Boundary terms in a cluster bound for the extended Hubbard model on the chain of linked pentagons at n = 1

Spin-½ electrons move on an infinite one-dimensional lattice with sites A, B, C, D and E in each cell. Each cell's bonds, with the far end's cell offset in brackets, are of four types:
  α (in pentagons): A–B, C–D
  β (in pentagons): A–E, D–E
  γ (in pentagons): B–C
  δ (links): D–A(1)
Coordination numbers are 3 for A and D, and 2 for B, C and E.

  H = Σ_bonds [−t T_ij + V q_i q_j] + Σ_sites (U/2) q_i²,

with T_ij = Σ_σ (c†_iσ c_jσ + h.c.) and q_i = n_i − 1. Here t = 1, V = −0.5 and U = 16. There is n = 1 electron per site, and e is the ground-state energy per site.

Take the cluster A0 B0 C0 D0 E0 A1, with sites numbered 1 to 6 in that order. Sites are named by position, so B1 is site B of cell 1. Which equalities between the means of equivalent operators raise its lower bound on e most, starting from equal weights?

Bounds are rounded outwards (lower ones down, upper ones up). Gaps and percentages come from the printed numbers.

Averaging a ground state over the lattice's symmetries keeps its energy and gives equivalent terms equal means. The equivalent sites are A ~ D and B ~ C. So if a cluster operator h has the same total coefficient, for each type of term, as one cell of H − μ Σ q_i, then 5e = ⟨h⟩, which is at least the lowest level λ of h over all sectors of particle number and Sᶻ. Each bound has its own best μ, and a cluster's means refer to a mixture of the lowest states of h with the right density. The cluster has the bonds α 12 34, β 15 45, γ 23, δ 46. Equal weights give
  h = −(T_12 + T_15 + T_23 + T_34 + T_45 + T_46) + (16/3)(q_1² + q_4² + q_6²) + 8(q_2² + q_3² + q_5²) − 0.5(q_1 q_2 + q_1 q_5 + q_2 q_3 + q_3 q_4 + q_4 q_5 + q_4 q_6) − μ[(2/3)(q_1 + q_4 + q_6) + (q_2 + q_3 + q_5)],
and e ≥ −0.23092 at μ ≈ −0.07. The largest sector has 400 states. Some of the means that should agree are (uncertified)
  q_1² 0.027, q_4² 0.043, q_6² 0.028;
  T_12 0.238, T_34 0.221;
  T_15 0.520, T_45 0.210.

Upper bounds come from trial states. Uncorrelated sites, filled at random so as to minimize just the on-site terms, have energy 0. A Hartree–Fock state in a doubled cell (local spins up to 0.49, hardly any net spin) gives e ≤ −0.13317. Matrix-product states of bond dimension 16, 40 and 100 give e ≤ −0.17322, −0.17736 and −0.17754. A gap is the distance from a lower bound to −0.17754, relative to the energy 0.17754 gained over the uncorrelated sites.

If operators F and G are equivalent in the lattice, a multiple of F − G may be added to h, and the best one forces ⟨F⟩ = ⟨G⟩. We write S_i for the spin at i, X_ij = Σ_σ (c†_iσ c_jσ + h.c.)(n_i,−σ − ½) and Y_ij = Σ_σ (c†_iσ c_jσ + h.c.)(n_i,−σ − n_j,−σ)². For the five types of operator whose means disagree most, among simple ones on up to three orbitals, imposing just the most violated relation gives
  S_4·S_5 − S_1·S_5, with mean 0.547: e ≥ −0.22119;
  Y_15 − Y_45, with mean 0.316: e ≥ −0.22438;
  T_15 − T_45, with mean 0.310: e ≥ −0.22456;
  S_2·S_5 − S_3·S_5, with mean 0.305: e ≥ −0.22800;
  S_3·S_4 − S_1·S_2, with mean 0.033: e ≥ −0.23089.
Each step below makes such trials and keeps the best, reoptimizing all coefficients. An arrow is a translation, and ~ another symmetry.
step | F | G | their sites | ⟨F⟩, ⟨G⟩ before | both after | lower bound | its rise as a share of the starting gap
1 | S_4·S_5 | S_1·S_5 | D0 E0 ~ A0 E0 | −0.114, −0.661 | −0.389 | −0.22119 | 18%
2 | S_3·S_4 | S_1·S_2 | C0 D0 ~ A0 B0 | −0.074, −0.315 | −0.155 | −0.21945 | 3.3%
3 | q_1² S_2·S_3 | q_4² S_2·S_3 | A0 B0 C0 ~ D0 B0 C0 | −0.009, −0.023 | −0.012 | −0.21435 | 10%
4 | q_4² | q_6² | D0 ~ A1 | 0.036, 0.017 | 0.026 | −0.20035 | 26%
5 | Y_15 | Y_45 | A0 E0 ~ D0 E0 | 0.463, 0.252 | 0.300 | −0.19285 | 14%
6 | S_2·S_4 | S_1·S_3 | B0 D0 ~ A0 C0 | 0.088, −0.012 | 0.059 | −0.19098 | 3.5%
7 | Y_12 | Y_34 | A0 B0 ~ C0 D0 | 0.311, 0.220 | 0.244 | −0.18944 | 2.9%
8 | q_4² | q_1² | D0 ~ A0 | 0.032, 0.021 | 0.027 | −0.18726 | 4.1%
9 | X_13 | X_42 | A0 C0 ~ D0 B0 | 0.022, 0.013 | 0.016 | −0.18707 | 0.4%
10 | q_1 | q_6 | A0 → A1 | 0.002, −0.003 | −0.0002 | −0.18706 | 0.02%

At step 4 the largest mismatch, 0.115 between Y_15 and Y_45, would have gained 0.00151, against 0.01400 for the one kept. Steps 1, 2, 3, 5, 6, 7 and 9 bring in operators that h did not contain. Rounded to three decimals, the final certificate, at μ = −0.036, adds to h
  0.018(S_4·S_5 − S_1·S_5) − 0.068(S_3·S_4 − S_1·S_2) + 0.362(q_1² S_2·S_3 − q_4² S_2·S_3) + 5.378(q_4² − q_6²) + 0.45(Y_15 − Y_45) − 0.021(S_2·S_4 − S_1·S_3) + 0.42(Y_12 − Y_34) + 4.436(q_4² − q_1²) + 0.211(X_13 − X_42) + 0.025(q_1 − q_6).
With 0, 1, 2, … electrons the lowest levels are about 36.82, 22.84, 14.33, 6.70, −0.50, −0.935, −0.935, −0.936, −0.41, 6.84, 14.67, 23.15, 37.18. The proved minimum gives e ≥ −0.93563/5 ≥ −0.18713. A separate certificate, not shown, has less rounded coefficients, and its own minimum over all particle numbers gives −0.18706.

Optimizing the weights of H's terms imposes 10 relations and gives −0.18733. Whole families, with P_ij = c†_i↑ c†_i↓ c_j↓ c_j↑ + h.c., S_ij = ½ c†_i σ c_j + h.c. (σ being the Pauli matrices) and R_kij = c†_k↑ c†_k↓ (c_i↓ c_j↑ + c_j↓ c_i↑) + h.c., add to that:
family | more relations | lower bound | share of that gap closed
+ q_k² S_i·S_j | 14 | −0.18709 | 2.5%
+ P_ij | 4 | −0.18710 | 2.3%
+ q_i q_j | 2 | −0.18716 | 1.7%
+ S_i·S_j | 4 | −0.18719 | 1.4%
+ q_i² q_j² | 4 | −0.18721 | 1.2%
+ X_ij | 11 | −0.18722 | 1.1%
+ q_k T_ij | 14 | −0.18722 | 1.1%
+ S_k·S_ij | 14 | −0.18722 | 1.1%
+ q_k² T_ij | 14 | −0.18724 | 0.9%
+ Y_ij | 4 | −0.18730 | 0.3%
+ R_kij | 14 | −0.18731 | 0.2%
+ q_k S_i·S_j | 14 | −0.18731 | 0.2%
+ the families on up to two orbitals together | 42 | −0.18701 | 3.3%
+ the families on up to three orbitals together | 130 | −0.18701 | 3.3%
The first eight families' largest mismatches at the optimized weights are q_1² S_2·S_3 −0.0156 against q_4² S_2·S_3 −0.0161; P_12 0.0049 against P_34 0.0046; q_2 q_4 −0.00001 against q_1 q_3 −0.0004; S_1·S_2 −0.077 against S_3·S_4 −0.095; q_1² q_2² 0.0053 against q_3² q_4² 0.0049; X_13 0.020 against X_42 0.014; q_4 T_35 −0.0118 against q_1 T_25 −0.0124; S_3·S_24 −0.017 against S_2·S_13 −0.024.
The families T_ij, q_i q_j² and q_k q_i q_j, with 17 relations in all, gain next to nothing alone and have no row. The last row took 2 s from a warm start, and the ten chosen relations reach 99.9% of its gain over their starting point.

The gap 0.00947 of the best bound splits among the terms of H by the difference of their uncertified means:
term | coefficient per site | mean in the bound | in the best trial state | part of the gap
q_i² on A and D | 3.2 | 0.02695 | 0.02446 | −0.0080
q_i² on B and C | 3.2 | 0.01873 | 0.01883 | 0.0003
q_i² on E | 1.6 | 0.02248 | 0.01845 | −0.0064
T_ij on α bonds | −0.4 | 0.16427 | 0.18810 | −0.0095
q_i q_j on α bonds | −0.2 | −0.00464 | −0.00541 | 0.0002
T_ij on β bonds | −0.4 | 0.35806 | 0.30601 | 0.0208
q_i q_j on β bonds | −0.2 | −0.01051 | −0.00899 | −0.0003
T_ij on γ bonds | −0.2 | 0.45549 | 0.43984 | 0.0031
q_i q_j on γ bonds | −0.1 | −0.01355 | −0.01307 | −0.00005
T_ij on δ bonds | −0.2 | 0.37311 | 0.32552 | 0.0095
q_i q_j on δ bonds | −0.1 | −0.01142 | −0.00954 | −0.0002

Result: −0.18701 ≤ e ≤ −0.17754, a gap of 5.3%. The lower bound comes from adding the families on up to two orbitals together, by a separate certificate that is not shown. The best mean-field energy found, −0.13317, is too high by 0.04437 to 0.05384.